Interstitial ordering on the fcc lattice, with a hard core, V₆, V₇ and V₈

The infinite fcc lattice consists of the integer points (x, y, z) with x + y + z even, with metric R² = x² + y² + z². Each site has an occupation n = 0 or 1, and H = Σ V nᵢnⱼ, counting each pair once, with couplings labelled by symmetry class. No two particles may form a pair of class 1, 2, 3, 4 or 5. The particles model guest atoms in the octahedral holes of an fcc host, ignoring any lower symmetry of the host.

class | R² | example | pairs per site
1 | 2 | (0,0,0) to (1,1,0) | 6
2 | 4 | (0,0,0) to (2,0,0) | 3
3 | 6 | (0,0,0) to (2,1,1) | 12
4 | 8 | (0,0,0) to (2,2,0) | 6
5 | 10 | (0,0,0) to (3,1,0) | 12
6 | 12 | (0,0,0) to (2,2,2) | 4
7 | 14 | (0,0,0) to (3,2,1) | 24
8 | 16 | (0,0,0) to (4,0,0) | 3

Bound the least energy per site E₀ at each filling θ from 0 to close packing, for (V₆, V₇, V₈) = (−8, 3, 6), (3, 2, 2) and (12, 11, −7).

With spatial averages θ = ⟨n⟩ and P = ⟨nᵢnⱼ⟩, the energy per site is E = 4V₆P₆ + 24V₇P₇ + 3V₈P₈. An inequality that holds in every state of a small cluster can be averaged over all the cluster's symmetry images. That makes it a linear constraint on these moments in any configuration, periodic or not. Below, a, b, c, … are the values on a cluster's sites, in order, and brackets give the classes of their pairs. Coexisting domains of two structures attain the chord between their points (θ, E). Kanamori's method proves a chord to be E₀ by writing E minus the chord as a sum of nonnegative terms.

For (−8, 3, 6), E = −32P₆ + 72P₇ + 18P₈. A search of periodic cells suggests these structures, with moments (θ, P₆, P₇, P₈):
I: the empty lattice; (0, 0, 0, 0); E = 0
II: particles only at (0,0,0), (−2,2,2), with periods (4,4,0), (4,0,4), (0,4,4) (64-site cell); (1/32, 1/64, 0, 0); E = −1/2
III: particles only at (0,0,0), with periods (2,2,2), (2,−2,2), (−2,2,2) (16-site cell); (1/16, 1/16, 0, 1/16); E = −7/8

On the triangle a (−2,0,0), b (2,0,0), c (0,2,2) [ac, bc in class 6; ab in 8], the integer N = a+b−c has ⟨N⟩ = θ and ⟨N²⟩ = 3θ − 4P₆ + 2P₈, so N(N−1) ≥ 0 gives L₁ = θ − 2P₆ + P₈ ≥ 0.
Chord I–II is exact, as E + 16θ = 16L₁ + 72P₇ + 2P₈ ≥ 0.
On the 22-site cluster a (1,0,−1), b (0,1,−1), c (2,1,−1), d (1,2,−1), e (1,−1,0), f (0,0,0), g (2,0,0), k (−1,1,0), l (1,1,0), m (3,1,0), o (0,2,0), p (2,2,0), r (1,3,0), s (1,0,1), t (0,1,1), u (2,1,1), v (1,2,1), w (0,0,2), β (2,0,2), γ (1,1,2), ζ (0,2,2), η (2,2,2), add these lines, whose means follow the arrows:
  −(a + b + c + d + e + f + g + k + l + m + o + p + r + s + t + u + v + w + β + γ + ζ + η) → −22θ
  fη + gζ + oβ + pw → 4P₆
  aζ + aη + bβ + bη + cw + cζ + dw + dβ + eζ + eη + kβ + kη + mw + mζ + rw + rβ → 16P₇
  er + km → 2P₈
Over 45 allowed states the least sum is −1, so L₂ = 1 − 22θ + 4P₆ + 16P₇ + 2P₈ ≥ 0.
Chord II–III is not proved: E − (−12θ − 1/5) = (82/5)L₁ + (1/5)L₂ + (344/5)P₇ + (6/5)P₈ ≥ 0 falls 3/40 short, at moments (1/20, 1/40, 0, 0) for which no structure was found.
On (0,0,0), (4,0,0), (1,2,1) [ac excluded; bc in 7; ab in 8], (a−b+c)(a−b+c−1) ≥ 0 gives L₃ = θ − P₇ − P₈ ≥ 0.
On a (1,0,−1), b (0,0,0), c (1,1,0), d (2,2,0), e (0,1,1), f (1,2,1), g (3,−1,2), add:
  g → θ
  −cg → −P₆
  −(ag + bg + dg + eg + fg) → −5P₇
Over 14 allowed states the least sum is 0, so L₄ = θ − P₆ − 5P₇ ≥ 0.
Also 1/16 − θ = (1/24)L₁ + (1/16)L₂ + (1/6)L₃ + (1/6)L₄, so III is close-packed.

A linear program at fixed θ also bounds E₀, starting from the range that the one-site moment leaves each term alone (Fréchet's inequalities). The table gives its bound at the θ of II and III as larger clusters are admitted, and the worst gap there, relative to |E| = 7/8 of III.

θ | 1/32 | 1/16 | gap
each term alone (Fréchet) | −1 | −2 | 129%
plus L on ≤ 3 sites | −1/2 | −1 | 14%
plus L on ≤ 7 sites | −1/2 | −1 | 14%
plus L on ≤ 22 sites | −1/2 | −7/8 | 0

For (3, 2, 2), E = 12P₆ + 48P₇ + 6P₈. The candidates are:
I: θ = 0, E = 0
IV: particles only at (0,0,0), with periods (3,3,0), (3,0,3), (0,3,3) (27-site cell); (1/27, 0, 0, 0); E = 0
V: particles only where 5x − 3y + 2z ≡ 0 mod 19 (19-site cell); (1/19, 1/76, 1/152, 0); E = 9/19
III: θ = 1/16, E = 9/8

Chord I–IV is exact, as E = 12P₆ + 48P₇ + 6P₈ ≥ 0.
On a (1,0,−1), b (0,1,−1), c (2,1,−1), d (1,2,−1), e (1,−1,0), f (0,0,0), g (2,0,0), k (−1,1,0), l (1,1,0), m (3,1,0), o (0,2,0), p (2,2,0), r (0,−1,1), s (2,−1,1), t (1,0,1), u (0,1,1), v (2,1,1), w (1,2,1), β (0,0,2), γ (2,0,2), ζ (1,1,2), η (0,2,2), κ (2,2,2), add:
  −(a + b + c + d + e + f + g + k + l + m + o + p + r + s + t + u + v + w + β + γ + ζ + η + κ) → −23θ
  bs + cr + fκ + gη + oγ + pβ → 6P₆
  aη + aκ + bγ + bκ + cβ + cη + dr + ds + dβ + dγ + eη + eκ + ks + kγ + kκ + mr + mβ + mη + os + pr + rκ + sη → 22P₇
  km → P₈
Over 53 allowed states the least sum is −1, so L₅ = 1 − 23θ + 6P₆ + 22P₇ + P₈ ≥ 0.
Chord IV–V is not proved: E − ((243/8)θ − 243/184) = (243/184)L₅ + (375/92)P₆ + (1743/92)P₇ + (861/184)P₈ ≥ 0 falls 9/46 short, at moments (1/23, 0, 0, 0) for which no structure was found.
Chord V–III is exact, as E − (66θ − 3) = 3L₂ ≥ 0.

For (12, 11, −7), E = 48P₆ + 264P₇ − 21P₈. The candidates are:
I: θ = 0, E = 0
VI: particles only at (0,0,0), with periods (4,0,0), (0,4,0), (0,0,4) (32-site cell); (1/32, 0, 0, 1/32); E = −21/32
III: θ = 1/16, E = 27/16

Chord I–VI is exact, as E + 21θ = 21L₃ + 48P₆ + 285P₇ ≥ 0.
On a (1,0,−1), b (0,1,−1), c (2,1,−1), d (1,2,−1), e (1,−1,0), f (0,0,0), g (2,0,0), k (−1,1,0), l (1,1,0), m (3,1,0), o (0,2,0), p (2,2,0), r (0,−1,1), s (2,−1,1), t (−1,0,1), u (1,0,1), v (3,0,1), w (0,1,1), β (2,1,1), γ (1,2,1), ζ (0,0,2), η (2,0,2), κ (1,1,2), ξ (0,2,2), π (2,2,2), add:
  −(k + m + t + v) − 2(a + b + c + d + e + f + g + l + o + p + r + s + u + w + β + γ + ζ + η + κ + ξ + π) → −46θ
  2(bs + cr + fπ + gξ + oη + pζ) + dt + dv → 14P₆
  2(aξ + aπ + bη + bπ + cζ + cξ + dr + ds + dζ + dη + eξ + eπ + os + pr + rπ + sξ) + bv + ct + ks + kη + kπ + mr + mζ + mξ + ov + pt + tπ + vξ → 44P₇
Over 67 allowed states the least sum is −2, so L₆ = 1 − 23θ + 7P₆ + 22P₇ ≥ 0.
Chord VI–III is not proved: E − (75θ − 96/23) = 21L₃ + (96/23)L₆ + (432/23)P₆ + (4443/23)P₇ ≥ 0 falls 27/23 short, at moments (1/23, 0, 0, 1/23) for which no structure was found.

The searches whose results were kept took 2 s, with candidate clusters and inequalities already listed.